Ising model on the two-sublattice bcc lattice, with J₁, J₂′, J₃ and J₃′

The infinite two-sublattice bcc lattice consists of the integer points (x, y, z) with all three coordinates even (type A) or all odd (type B), with metric R² = x² + y² + z². Each site has a spin σ = ±1, and H = Σ J σᵢσⱼ, counting each pair once, with couplings labelled by symmetry class.

class | R² | example | pairs per site
1 | 3 | (0,0,0) to (1,1,1), A–B | 4
2′ | 4 | (−1,1,1) to (1,1,1), B–B | 3/2
3 | 8 | (0,0,0) to (2,2,0), A–A | 3
3′ | 8 | (−1,−1,1) to (1,1,1), B–B | 3

Bound the ground-state energy per site, E₀, for (J₁, J₂′, J₃, J₃′) = (5, 4, 5, −3), (4, 1, 3, −1), (6, 4, 5, 3) and (3, 3, 2, 1).

With spatial averages C = ⟨σᵢσⱼ⟩, the energy per site is E = 4J₁C₁ + (3/2)J₂′C₂′ + 3J₃C₃ + 3J₃′C₃′. An inequality that holds in every state of a small cluster can be averaged over all the cluster's symmetry images. That makes it a linear constraint on these moments in any configuration, periodic or not. Below, a, b, c, … are the values on a cluster's sites, in order, and brackets give the classes of their pairs. Each step adds a constraint that the last optimum violates, and minimizes E again. The steps were picked from a wider search, with the final certificate known.

For (5, 4, 5, −3), E = 20C₁ + 6C₂′ + 15C₃ − 9C₃′. Term by term, E ≥ −50 at the moments (C₁, C₂′, C₃, C₃′) = (−1, −1, −1, 1).
On the triangle a (0,0,0), b (2,2,0), c (1,1,1) [ac, bc in class 1; ab in 3], ⟨(a+b+c)²⟩ = 3 + 4C₁ + 2C₃ ≥ 1, as the sum is odd, so L₁ = 1 + 2C₁ + C₃ ≥ 0. It was −2 at the last optimum; now linear programming gives E ≥ −30 at (0, −1, −1, 1).
On the equilateral triangle a (2,0,0), b (0,2,0), c (0,0,2) [all pairs in class 3], (a+b+c)² ≥ 1 gives L₂ = 1 + 3C₃ ≥ 0. It was −2; now E ≥ −80/3 at (−1/3, −1, −1/3, 1).
On (0,0,0), (−1,1,1), (1,1,1) [ab, ac in 1; bc in 2′], (a+b+c)² ≥ 1 gives L₃ = 1 + 2C₁ + C₂′ ≥ 0. It was −2/3; now E ≥ −68/3 at (−1/3, −1/3, −1/3, 1).
On the centred tetrahedron a (0,0,0), b (2,2,0), c (1,1,1), d (2,0,2), e (0,2,2) [ac, bc, cd, ce in 1; ab, ad, ae, bd, be, de in 3], ⟨(a+b+c+d+e)²⟩ = 5 + 8C₁ + 12C₃ ≥ 1, so L₄ = 1 + 2C₁ + 3C₃ ≥ 0. It was −2/3; now E ≥ −20 at (0, −1, −1/3, 1).
The certificate is E + 20 = 5L₃ + 5L₄ + (1 + C₂′) + 9(1 − C₃′), in which no term is negative. From above, a search of periodic cells suggests σ = −1 only at (0,0,0), (0,2,0), (1,1,1), (1,3,3), with periods (2,0,2), (2,0,−2), (0,4,0) (8-site cell). Per cell 16 of 32, 12 of 12, 16 of 24 and 0 of 24 pairs are antiparallel, which matches the optimum, so E₀ = −20.
Relative to the ordering energy (a uniformly random configuration’s energy minus this one’s), 20, the gap went 150%, 50%, 33%, 13%, 0, and dropping one constraint reopens it to 25% (L₃) or 13% (L₄). For general couplings the multipliers are 2J₁ − J₃ on L₃, J₃ on L₄, (3J₂′ + 2J₃ − 4J₁)/2 on (1 + C₂′) and −3J₃′ on (1 − C₃′). Varying J₃′ alone, the proof holds for J₃′ ≤ 0.

For (4, 1, 3, −1), E = 16C₁ + (3/2)C₂′ + 9C₃ − 3C₃′. With L₁ to L₄, E ≥ −11 at (−1/2, 0, 0, 1).
On a (2,0,0), b (0,2,0), c (1,−1,1), d (1,1,1), e (3,1,1), f (0,0,2) [ac, ad, ae, bd, cf, df in 1; cd, de in 2′; ab, af, bf in 3; ce in 3′; bc, be, ef in a further class 4, with R² = 11], ⟨(a+b+2c+d−e+f)²⟩ = 9 + 12C₁ + 2C₂′ + 6C₃ − 4C₃′ ≥ 1, so L₅ = 4 + 6C₁ + C₂′ + 3C₃ − 2C₃′ ≥ 0. It was −1; now E ≥ −19/2 at (−1/2, 0, 0, 1/2).
The certificate is E + 19/2 = 3L₁ + (1/2)L₄ + (3/2)L₅. Take σ = −1 only at (0,0,0), (2,0,0), (0,2,0), with periods (2,2,2), (2,−2,2), (−2,2,2) (8-site cell). Per cell 24 of 32, 0 of 12, 12 of 24 and 0 of 24 pairs are antiparallel, and the moments are (−1/2, 1, 0, 1), so E₀ = −19/2.
Relative to the ordering energy, 19/2, the gap went 16%, 0, and dropping one constraint reopens it to 21% (L₁), 3.5% (L₄) or 16% (L₅). The simpler choice of σ = −1 on type A and σ = +1 on type B has moments (−1, 1, 1, 1), so the certificate's nonzero term is L₄ = 2, and it lies (1/2)·2 = 1 above the lower bound.

For (6, 4, 5, 3), E = 24C₁ + 6C₂′ + 15C₃ + 9C₃′. With L₁ to L₅, E ≥ −21 at (−1/2, 0, 0, −1).
On (1,1,−1), (1,−1,1), (−1,1,1) [all pairs in class 3′], (a+b+c)² ≥ 1 gives L₆ = 1 + 3C₃′ ≥ 0. It was −2; now E ≥ −15 at (−1/2, 0, 0, −1/3).
On the centred tetrahedron a (−1,−1,−1), b (1,1,−1), c (0,0,0), d (1,−1,1), e (−1,1,1) [ac, bc, cd, ce in 1; ab, ad, ae, bd, be, de in 3′], ⟨(a+b+c+d+e)²⟩ = 5 + 8C₁ + 12C₃′ ≥ 1, so L₇ = 1 + 2C₁ + 3C₃′ ≥ 0. It was −1; now E ≥ −14 at (0, −1, −1/3, −1/3).
On a (0,0,−2), b (−1,−1,−1), c (1,−1,−1), d (−1,1,−1), e (1,1,−1), f (0,−2,0), g (−2,0,0), k (0,0,0), l (2,0,0), m (0,2,0), o (−1,−1,1), p (1,−1,1), r (−1,1,1), s (1,1,1), t (0,0,2), add these lines, whose means follow the arrows:
  ab + ac + ad + ae + bf + bg + bk + cf + ck + cl + dg + dk + dm + ek + el + em + fo + fp + go + gr + ko + kp + kr + ks + lp + ls + mr + ms + ot + pt + rt + st → 32C₁
  bc + bd + bo + ce + cp + de + dr + es + op + or + ps + rs → 12C₂′
  af + ag + al + am + fg + fl + ft + gm + gt + lm + lt + mt → 12C₃
  be + bp + br + cd + co + cs + do + ds + ep + er + os + pr → 12C₃′
Over 2¹⁵ states the least sum is −12, so L₈ = 3 + 8C₁ + 3C₂′ + 3C₃ + 3C₃′ ≥ 0. It was −2; now E ≥ −10 at (−1/2, 1/3, 0, 0).
The certificate is E + 10 = 3L₄ + L₇ + 2L₈. Take σ = −1 only where y − z ≡ 0 mod 4 (4-site cell). Per cell 8 of 16, 4 of 6, 8 of 12 and 8 of 12 pairs are antiparallel, and the moments are (0, −1/3, −1/3, −1/3), so E₀ = −10.
Relative to the ordering energy, 10, the gap went 110%, 50%, 40%, 0, and dropping one constraint reopens it to 20% (L₄), 10% (L₇) or 40% (L₈). The simpler choice of σ = −1 on type A and σ = +1 on type B has moments (−1, 1, 1, 1), so the certificate's nonzero terms are L₄ = 2, L₇ = 2 and L₈ = 4, and it lies 3·2 + 2 + 2·4 = 16 above the lower bound.

For (3, 3, 2, 1), E = 12C₁ + (9/2)C₂′ + 6C₃ + 3C₃′. With L₁ to L₈, E ≥ −11/2 at (0, −1, −1/3, 1/3).
On a (−1,−1,−1), b (1,−1,−1), c (−1,1,−1), d (1,1,−1), e (0,−2,0), f (−2,0,0), g (0,0,0), k (2,0,0), l (0,2,0), m (−1,−1,1), o (1,−1,1), p (−1,1,1), r (1,1,1), s (0,0,2), add:
  3(em + eo + fm + fp + ko + kr + lp + lr) + 2(ag + bg + cg + dg + gm + go + gp + gr + ms + os + ps + rs) + ae + af + be + bk + cf + cl + dk + dl → 56C₁
  3(mo + mp + or + pr) + 2(am + bo + cp + dr) + ab + ac + bd + cd → 24C₂′
  2(ef + ek + es + fl + fs + kl + ks + ls) → 16C₃
  2(mr + op) + ao + ap + bm + br + cm + cr + do + dp → 12C₃′
  ep + er + fo + fr + km + kp + lm + lo − (ak + al + bf + bl + ce + ck + de + df) → 0, in class 4
Over 2¹⁴ states the least sum is −20, so L₉ = 5 + 14C₁ + 6C₂′ + 4C₃ + 3C₃′ ≥ 0. It was −4/3; now E ≥ −29/6 at (0, −5/9, −1/3, −1/9).
On the sites of L₈, add:
  2(bk + ck + dk + ek + ko + kp + kr + ks) + ab + ac + ad + ae + bf + bg + cf + cl + dg + dm + el + em + fo + fp + go + gr + lp + ls + mr + ms + ot + pt + rt + st → 40C₁
  2(bc + bd + bo + ce + cp + de + dr + es + op + or + ps + rs) → 24C₂′
  af + ag + al + am + fg + fl + ft + gm + gt + lm + lt + mt → 12C₃
  be + bp + br + cd + co + cs + do + ds + ep + er + os + pr → 12C₃′
Over 2¹⁵ states the least sum is −16, so L₁₀ = 4 + 10C₁ + 6C₂′ + 3C₃ + 3C₃′ ≥ 0. It was −2/3; now E ≥ −47/10 at (−1/5, −1/5, −1/5, −1/15).
The certificate is E + 47/10 = (9/10)L₄ + (1/2)L₈ + (3/10)L₉ + (1/5)L₁₀. Take σ = −1 only at (0,2,−2), (0,−2,0), (0,0,0), (2,0,0), (0,4,0), (1,1,1), (1,3,1), (3,3,1), (1,5,1), (1,7,1), (0,0,2), (1,1,5), with periods (4,0,0), (2,−4,2), (0,4,4) (24-site cell). Per cell 56 of 96, 22 of 36, 44 of 72 and 40 of 72 pairs are antiparallel, and the moments are (−1/6, −2/9, −2/9, −1/9), so −47/10 ≤ E₀ ≤ −14/3. The gap, (3/10)·(1/9) = 1/30, comes from L₉ = 1/9. The search did not close it.
Relative to the ordering energy, 14/3, the gap went 18%, 3.6%, 0.71%, and dropping one constraint widens it to 11% (L₄), 2.9% (L₈), 7.1% (L₉) or 3.6% (L₁₀). The simpler choice of σ = −1 only where 3y + z ≡ 0, 2 mod 8 (8-site cell) has moments (−1/2, 1/3, 0, 0), so the certificate's nonzero term is L₁₀ = 1, and it lies (1/5)·1 = 1/5 above the lower bound.

The searches whose results were kept took 3 s.